Spin-3/2 Ising model on the triangular lattice, with J₁, h and D

The infinite triangular lattice consists of the integer points (x, y), with metric R² = x² + xy + y². Each site has a doubled spin S = ±1 or ±3, and H = Σ J SᵢSⱼ + Σ D Sᵢ² − Σ h Sᵢ, counting each pair once, with couplings labelled by symmetry class.

class | R² | example | pairs per site
1 | 1 | (0,0) to (1,0) | 3

Bound the ground-state energy per site, E₀, for (J₁, h, D) = (2, 34, 1), (4, 43, 6), (2, 6, 3) and (−4, 1, 1).

With spatial averages M = ⟨S⟩, Q = ⟨S²⟩ and C = ⟨SᵢSⱼ⟩, the energy per site is E = 3J₁C₁ − hM + DQ. An inequality that holds in every state of a small cluster can be averaged over all the cluster's symmetry images. That makes it a linear constraint on these moments in any configuration, periodic or not. Below, a, b, c, … are the values on a cluster's sites, in order, and brackets give the classes of their pairs. Each step adds a constraint that the last optimum violates, and minimizes E again. The steps were picked from a wider search, with the final certificate known.

For (2, 34, 1), E = −34M + Q + 6C₁. Term by term, E ≥ −155 at the moments (M, Q, C₁) = (3, 1, −9).
On the site a (0,0), ⟨(a−2)²⟩ = 4 − 4M + Q ≥ 1, as the sum is odd, so L₁ = 3 − 4M + Q ≥ 0. It was −8 at the last optimum; now linear programming gives E ≥ −147 at (3, 9, −9).
On (0,0), (1,0) [in class 1], (a+b−3)² ≥ 1 gives L₂ = 4 − 6M + Q + C₁ ≥ 0. It was −14; now E ≥ −203/3 at (2/3, 9, −9).
On the sites of L₂, (a+b−1)² ≥ 1 gives L₃ = −2M + Q + C₁ ≥ 0. It was −4/3; now E ≥ −67 at (1, 9, −7).
On the sites of L₂, −3a − 3b + ab ≥ −9 in all 4² states, so L₄ = 9 − 6M + C₁ ≥ 0. It was −4; now E ≥ −47 at (1, 5, −3).
On the equilateral triangle a (0,0), b (1,0), c (0,1) [all pairs in class 1], (a+b+c−4)² ≥ 1 gives L₅ = 5 − 8M + Q + 2C₁ ≥ 0. It was −4; now E ≥ −45 at (2, 5, 3).
On the sites of L₅, (a+b+c−6)² ≥ 1 gives L₆ = 35 − 36M + 3Q + 6C₁ ≥ 0. It was −4; now E ≥ −133/3 at (5/3, 19/3, 1).
The certificate is E + 133/3 = 4L₄ + (1/2)L₅ + (1/6)L₆, in which no term is negative. From above, a search of periodic cells suggests S = −1 where x − y ≡ 0 mod 3; otherwise S = +3 (3-site √3×√3 cell). Per cell SᵢSⱼ sums to 9 over 9 pairs, which matches the optimum, so E₀ = −133/3.
Relative to the ordering energy (a uniformly random configuration’s energy minus this one’s), 5 + 133/3 = 148/3, the gap went 224%, 208%, 47%, 46%, 5.4%, 1.4%, 0, and dropping one constraint reopens it to 11% (L₄), 4.1% (L₅) or 1.4% (L₆). As M = 5/3 + (1/4)L₅ − (1/12)L₆, any configuration within ε of E₀ has 5/3 − (1/2)ε ≤ M ≤ 5/3 + (1/2)ε.

For (4, 43, 6), E = −43M + 6Q + 12C₁. With L₁ to L₆, E ≥ −100/3 at (−2/3, 23/3, −9).
On the sites of L₅, (a+b+c−2)² ≥ 1 gives L₇ = 1 − 4M + Q + 2C₁ ≥ 0. It was −20/3; now E ≥ −25 at (1, 1, 1).
The certificate is E + 25 = (19/4)L₅ + (5/4)L₇. Take S = −3 where x − y ≡ 0 mod 3; otherwise S = +3 (3-site √3×√3 cell). Per cell SᵢSⱼ sums to −27 over 9 pairs, and the moments are (1, 9, −3), so E₀ = −25.
Relative to the ordering energy, 30 + 25 = 55, the gap went 15%, 0, and dropping one constraint reopens it to 12% (L₅) or 15% (L₇). The simpler choice of S = +3 everywhere has moments (3, 9, 9), so the certificate's nonzero terms are L₅ = 8 and L₇ = 16, and it lies (19/4)·8 + (5/4)·16 = 58 above the lower bound.

For (2, 6, 3), E = −6M + 3Q + 6C₁. With L₁ to L₇, E ≥ −21 at (−3, 1, −7).
On the sites of L₅, (a+b+c)² ≥ 1 gives L₈ = −1 + 3Q + 6C₁ ≥ 0. It was −40; now E ≥ −1 at (1/3, 1, −1/3).
The certificate is E + 1 = (3/2)L₇ + (1/2)L₈. Take S = −3 where x − y ≡ 0 mod 3; S = +3 for 1; otherwise S = +1 (3-site √3×√3 cell). Per cell SᵢSⱼ sums to −27 over 9 pairs, and the moments are (1/3, 19/3, −3), so E₀ = −1.
Relative to the ordering energy, 15 + 1 = 16, the gap went 125%, 0, and dropping one constraint reopens it to 13% (L₇) or 125% (L₈). The simpler choice of S = +3 everywhere has moments (3, 9, 9), so the certificate's nonzero terms are L₇ = 16 and L₈ = 80, and it lies (3/2)·16 + (1/2)·80 = 64 above the lower bound.

For (−4, 1, 1), E = −M + Q − 12C₁. With L₁ to L₈, E ≥ −108 at (1, 1, 9).
On the sites of L₂, (a−b+1)² ≥ 1 gives L₉ = Q − C₁ ≥ 0. It was −8; now E ≥ −102 at (3, 9, 9).
The certificate is E + 102 = L₉ + (3 − M) + 11(9 − C₁). Take S = +3 everywhere. Per cell SᵢSⱼ sums to 27 over 3 pairs, which matches the optimum, so E₀ = −102.
Relative to the ordering energy, 5 + 102 = 107, the gap went 5.6%, 0, and dropping one constraint reopens it to 5.6% (L₉). For general couplings the multipliers are D on L₉, h on (3 − M) and −3J₁ − D on (9 − C₁). Varying D alone, the proof holds for 0 ≤ D ≤ 12.

The searches whose results were kept took 0.2 s.